A particle in a polyiamond of 25 triangles

·· ·· ▲A ·· ·· ·· ·· ··
·· ▲B ▼C ▲D ·· ▲E ▼F ··
▲G ▼H ▲I ▼J ▲K ▼L ▲M ··
▼N ▲O ▼P ▲Q ▼R ▲S ▼T ▲U
·· ▼V ▲W ▼X ·· ▼Y ·· ··

These equilateral triangles of side 1 are joined along their common edges. Bound the lowest eigenvalue λ₁ of the continuum −∇² with hard walls. How fast do the bounds converge?

Bounds are rounded outwards (lower ones down, upper ones up), and the tabulated levels μ are rounded down. Gaps and errors come from the printed numbers.

The area is 25√3/4, so Faber–Krahn gives λ₁ ≥ 1.678. Along the three lattice directions, chord lengths ℓ are at most (4, 4, 4) in K and R; (4, 4, 3) in J, L and Q; (4, 3, 3) in G, H, I, N, O and P. Each chord costs at least π²/ℓ², |∇ψ|² is 2/3 of the three squared derivatives' sum, and no triangle, listed or not, has a smaller Σ1/ℓ² than the first, so λ₁ ≥ (2π²/3)(1/16 + 1/16 + 1/16) ≥ 1.233.

Crouzeix–Raviart functions are linear on each triangle and match only at edge midpoints. Their lowest level μ obeys μu = 16u − 4s, where s sums u over the other edges of an edge's two triangles. By Collatz–Wielandt, the largest s/u for any positive u on the 29 inner edges bounds μ from below:

edge | u | s | s/u ≤
AC | 16 | 25 + 30 = 55 | 3.438
BC | 25 | 16 + 41 + 30 = 87 | 3.480
BH | 41 | 25 + 41 + 78 = 144 | 3.513
CD | 30 | 16 + 25 + 62 = 103 | 3.434
DJ | 62 | 30 + 94 + 94 = 218 | 3.517
EF | 11 | 37 | 3.364
EL | 37 | 11 + 77 + 42 = 130 | 3.514
GH | 41 | 41 + 23 + 78 = 142 | 3.464
GN | 23 | 41 + 39 = 80 | 3.479
HI | 78 | 41 + 41 + 94 + 97 = 273 | 3.500
IJ | 94 | 62 + 78 + 97 + 94 = 331 | 3.522
IP | 97 | 78 + 94 + 76 + 93 = 341 | 3.516
JK | 94 | 62 + 94 + 77 + 98 = 331 | 3.522
KL | 77 | 37 + 94 + 98 + 42 = 271 | 3.520
KR | 98 | 94 + 77 + 94 + 80 = 345 | 3.521
LM | 42 | 37 + 77 + 33 = 147 | 3.500
MT | 33 | 42 + 50 + 24 = 116 | 3.516
NO | 39 | 23 + 76 + 38 = 137 | 3.513
OP | 76 | 97 + 39 + 38 + 93 = 267 | 3.514
OV | 38 | 39 + 76 + 18 = 133 | 3.500
PQ | 93 | 97 + 76 + 94 + 60 = 327 | 3.517
QR | 94 | 98 + 93 + 60 + 80 = 331 | 3.522
QX | 60 | 93 + 94 + 23 = 210 | 3.500
RS | 80 | 98 + 94 + 50 + 37 = 279 | 3.488
ST | 50 | 33 + 80 + 37 + 24 = 174 | 3.480
SY | 37 | 80 + 50 = 130 | 3.514
TU | 24 | 33 + 50 = 83 | 3.459
VW | 18 | 38 + 23 = 61 | 3.389
WX | 23 | 60 + 18 = 78 | 3.392

So μ ≥ 16 − 4×331/94 = 90/47, from IJ, JK and QR. Liu's bound 1/λ₁ ≤ 1/μ + (0.1893h)² allows for what such functions miss on triangles of side h. With h = 1 it gives λ₁ ≥ 1.791. From above, take a continuous piecewise linear ψ with these values on the lattice with h = 1/2, where dots lie on the wall:

             ·
           ·   ·
         ·   2   ·       ·   ·   ·
       ·   6   6   ·   ·   1   ·
     ·   9  13  10   ·   3   ·
   ·   9  16  18  14   9   5   ·
 ·   7  15  20  19  14   9   4   ·
   ·   9  16  18  14   9   5   2   ·
     ·   8  12  10   ·   3   ·   ·   ·
       ·   5   5   ·   ·   ·
         ·   ·   ·       ·

With Σψ² = 4061 and Σψψ′ = 10359 over neighbouring pairs, λ₁ ≤ 32(12183 − 10359)/(12183 + 10359) ≤ 2.590. On finer meshes, the same two methods give:

h | edges | μ | lower | upper | gap/upper | time
1/2 | 133 | 2.2011 | 2.1585 | 2.5812 | 16% | 8 ms
1/4 | 566 | 2.29498 | 2.2832 | 2.4375 | 6.3% | 20 ms
1/8 | 2332 | 2.332407 | 2.32936 | 2.38873 | 2.5% | 40 ms
1/16 | 9464 | 2.347676 | 2.34690 | 2.37073 | 1.0% | 0.4 s (also bounding λ₂ to λ₅)

Given λ₂ ≥ 4.72 from the last mesh, Lehmann–Goerisch with 2045 quartic functions narrows this to 2.35869 ≤ λ₁ ≤ 2.35880.

Against λ₁ ≈ 2.35875, halving h divides the lower bound's error by 2.65, 2.57 and 2.48 in turn, and the upper bound's by 2.82, 2.63 and 2.50. The widest corners are 300°, where ψ grows as r^(3/5), so the factor should tend to 2^(6/5) = 2.30 rather than 4.